Boundary terms in a cluster bound for the symmetric periodic Anderson model on the dimerized chain at n = 2

Spin-½ electrons move on an infinite one-dimensional lattice with sites A and B in each cell. Each site i also has a second orbital, labelled i′. Each cell's bonds, with the far end's cell offset in brackets, are of two types:
  α (strong): A–B, with t = 1
  β (weak): B–A(1), with t = 0.7
Each site has two bonds.

  H = −Σ_bonds t T_ij + Σ_sites [(U₂/2) q_i′² − v T_ii′],

with T_ij = Σ_σ (c†_iσ c_jσ + h.c.) and q_i = n_i − 1. Here U₂ = 4 and v = 1. There are n = 2 electrons per site, or 4 per cell, and e is the ground-state energy per site.

Take the cluster A0 B0 A1, with sites numbered 1 to 3 in that order. Sites are named by position, so B1 is site B of cell 1. Which equalities between the means of equivalent operators raise its lower bound on e most, once the weights of H's own terms are optimized?

Bounds are rounded outwards (lower ones down, upper ones up). Gaps and percentages come from the printed numbers.

Averaging a ground state over the lattice's symmetries keeps its energy and gives equivalent terms equal means. All sites are equivalent. So if a cluster operator h has the same total coefficient, for each type of term, as one cell of H, then 2e = ⟨h⟩, which is at least the lowest level λ of h over all sectors of particle number and Sᶻ. Particle–hole symmetry makes a chemical potential unnecessary. A cluster's means refer to the lowest state of h, or to a mixture if there are several. The cluster has the bonds α 12, β 23. Equal weights give
  h = −(2/3)(T_11′ + T_22′ + T_33′) − T_12 − 0.7 T_23 + (4/3)(q_1′² + q_2′² + q_3′²),
and e ≥ −1.8348. The largest sector has 400 states. Some of the means that should agree are (uncertified)
  q_1′² 0.172, q_2′² 0.133, q_3′² 0.242;
  T_11′ 1.122, T_22′ 0.906, T_33′ 1.538.
The optimized weights round to
  h = −0.13 T_11′ − 1.85 T_22′ − 0.02 T_33′ − T_12 − 0.7 T_23 + 0.26 q_1′² + 3.73 q_2′² + 0.01 q_3′².
With 0, 1, 2, … electrons the lowest levels are about 4.00, −0.54, −2.71, −3.11, −3.37, −3.406, −3.423, −3.406, −3.37, −3.11, −2.71, −0.54, 4.00. The proved minimum gives e ≥ −3.4231/2 ≥ −1.7116. A separate certificate, not shown, has less rounded coefficients, and its own minimum over all particle numbers gives −1.7113.

Upper bounds come from trial states. Uncorrelated sites, filled at random so as to minimize just the on-site terms, have energy about −1.2361. A Hartree–Fock state (local spins up to 0.40 per orbital, hardly any net spin) gives e ≤ −1.5434. Matrix-product states of bond dimension 16, 40 and 100 give e ≤ −1.6503, −1.6525 and −1.6526. A gap is the distance from a lower bound to −1.6526, relative to the energy −1.2361 + 1.6526 = 0.4165 gained over the uncorrelated sites.

If operators F and G are equivalent in the lattice, a multiple of F − G may be added to h, and the best one forces ⟨F⟩ = ⟨G⟩. We write S_i for the spin at i, X_ij = Σ_σ (c†_iσ c_jσ + h.c.)(n_i,−σ − ½), Y_ij = Σ_σ (c†_iσ c_jσ + h.c.)(n_i,−σ − n_j,−σ)², S_ij = ½ c†_i σ c_j + h.c. (σ being the Pauli matrices) and R_kij = c†_k↑ c†_k↓ (c_i↓ c_j↑ + c_j↓ c_i↑) + h.c. For the five types of operator whose means disagree most, among simple ones on up to three orbitals, imposing just the most violated relation gives
  q_2² T_33′ − q_3² T_22′, with mean 0.198: e ≥ −1.7061;
  S_3′·S_2′3 − S_2′·S_23′, with mean 0.170: e ≥ −1.7085;
  Y_33′ − Y_22′, with mean 0.146: e ≥ −1.7074;
  q_2² T_11′ − q_1² T_22′, with mean 0.141: e ≥ −1.7052;
  q_2² − q_3², with mean 0.125: e ≥ −1.7066.
Each step below makes such trials and keeps the best, reoptimizing all coefficients. An arrow is a translation, and ~ another symmetry.
step | F | G | their sites | ⟨F⟩, ⟨G⟩ before | both after | lower bound | its rise as a share of the starting gap
1 | q_2² T_11′ | q_1² T_22′ | B0 A0 ~ A0 B0 | 0.482, 0.341 | 0.456 | −1.7052 | 10%
2 | X_2′3 | X_3′2 | B0 A1 ~ A1 B0 | 0.119, 0.016 | 0.101 | −1.6977 | 13%
3 | X_2′1 | X_1′2 | B0 A0 ~ A0 B0 | 0.147, 0.072 | 0.135 | −1.6927 | 8.5%
4 | q_2 T_12′ | q_1 T_1′2 | B0 A0 ~ A0 B0 | −0.319, −0.357 | −0.329 | −1.6902 | 4.3%
5 | q_2² S_2′·S_3 | q_3² S_2·S_3′ | B0 A1 ~ A1 B0 | 0.016, −0.019 | −0.008 | −1.6881 | 3.6%
6 | Y_33′ | Y_22′ | A1 ~ B0 | 1.060, 0.947 | 0.956 | −1.6878 | 0.5%
7 | Y_11′ | Y_33′ | A0 → A1 | 0.978, 0.956 | 0.958 | −1.6873 | 0.9%
8 | R_323′ | R_22′3 | A1 B0 ~ B0 A1 | 0.243, 0.230 | 0.233 | −1.6871 | 0.3%
9 | S_1′·S_12′ | S_2′·S_1′2 | A0 B0 ~ B0 A0 | 0.389, 0.378 | 0.370 | −1.6869 | 0.3%

At step 2 the largest mismatch, 0.143 between q_2² T_33′ and q_3² T_22′, would have gained 0.0026, against 0.0075 for the one kept.

Optimizing the weights of H's terms imposes 4 relations and gives −1.7113. Whole families (on any orbitals, primed or not), with P_ij = c†_i↑ c†_i↓ c_j↓ c_j↑ + h.c., add to that:
family | more relations | lower bound | share of that gap closed
+ X_ij | 4 | −1.6908 | 35%
+ q_k² S_i·S_j | 12 | −1.6920 | 33%
+ q_k² T_ij | 8 | −1.6945 | 29%
+ S_i·S_j | 4 | −1.6947 | 28%
+ q_i² q_j² | 4 | −1.7030 | 14%
+ q_i² | 2 | −1.7038 | 13%
+ P_ij | 4 | −1.7047 | 11%
+ Y_ij | 2 | −1.7048 | 11%
+ S_k·S_ij | 4 | −1.7055 | 10%
+ q_i q_j | 4 | −1.7065 | 8.2%
+ R_kij | 4 | −1.7109 | 0.7%
+ q_k T_ij | 4 | −1.7110 | 0.5%
+ the families on up to two orbitals together | 24 | −1.6869 | 42%
+ the families on up to three orbitals together | 56 | −1.6858 | 43%
The first eight families' largest mismatches at the optimized weights are X_32′ 0.139 against X_23′ 0.031; q_3² S_2·S_2′ −0.047 against q_2² S_3·S_3′ −0.134; q_2² T_33′ 0.495 against q_3² T_22′ 0.297; S_2·S_2′ −0.259 against S_3·S_3′ −0.343; q_2² q_3′² 0.079 against q_2′² q_3² 0.048; q_2² 0.449 against q_3² 0.324; P_1′2 −0.006 against P_12′ −0.024; Y_33′ 1.053 against Y_22′ 0.907.
The last row took 5 s from a warm start, and the nine chosen relations reach 96% of its gain over their starting point.

The gap 0.0332 of the best bound splits among the terms of H by the difference of their uncertified means:
term | coefficient per site | mean in the bound | in the best trial state | part of the gap
q_i′² | 2 | 0.1821 | 0.2036 | 0.043
T_ii′ | −1 | 1.1855 | 1.2949 | −0.109
T_ij on α bonds | −0.5 | 1.1762 | 1.0913 | 0.042
T_ij on β bonds | −0.35 | 0.7894 | 0.6262 | 0.057

Result: −1.6858 ≤ e ≤ −1.6526, a gap of 8.0%. The lower bound comes from adding the families on up to three orbitals together, by a separate certificate that is not shown. The best mean-field energy found, −1.5434, is too high by 0.1092 to 0.1424.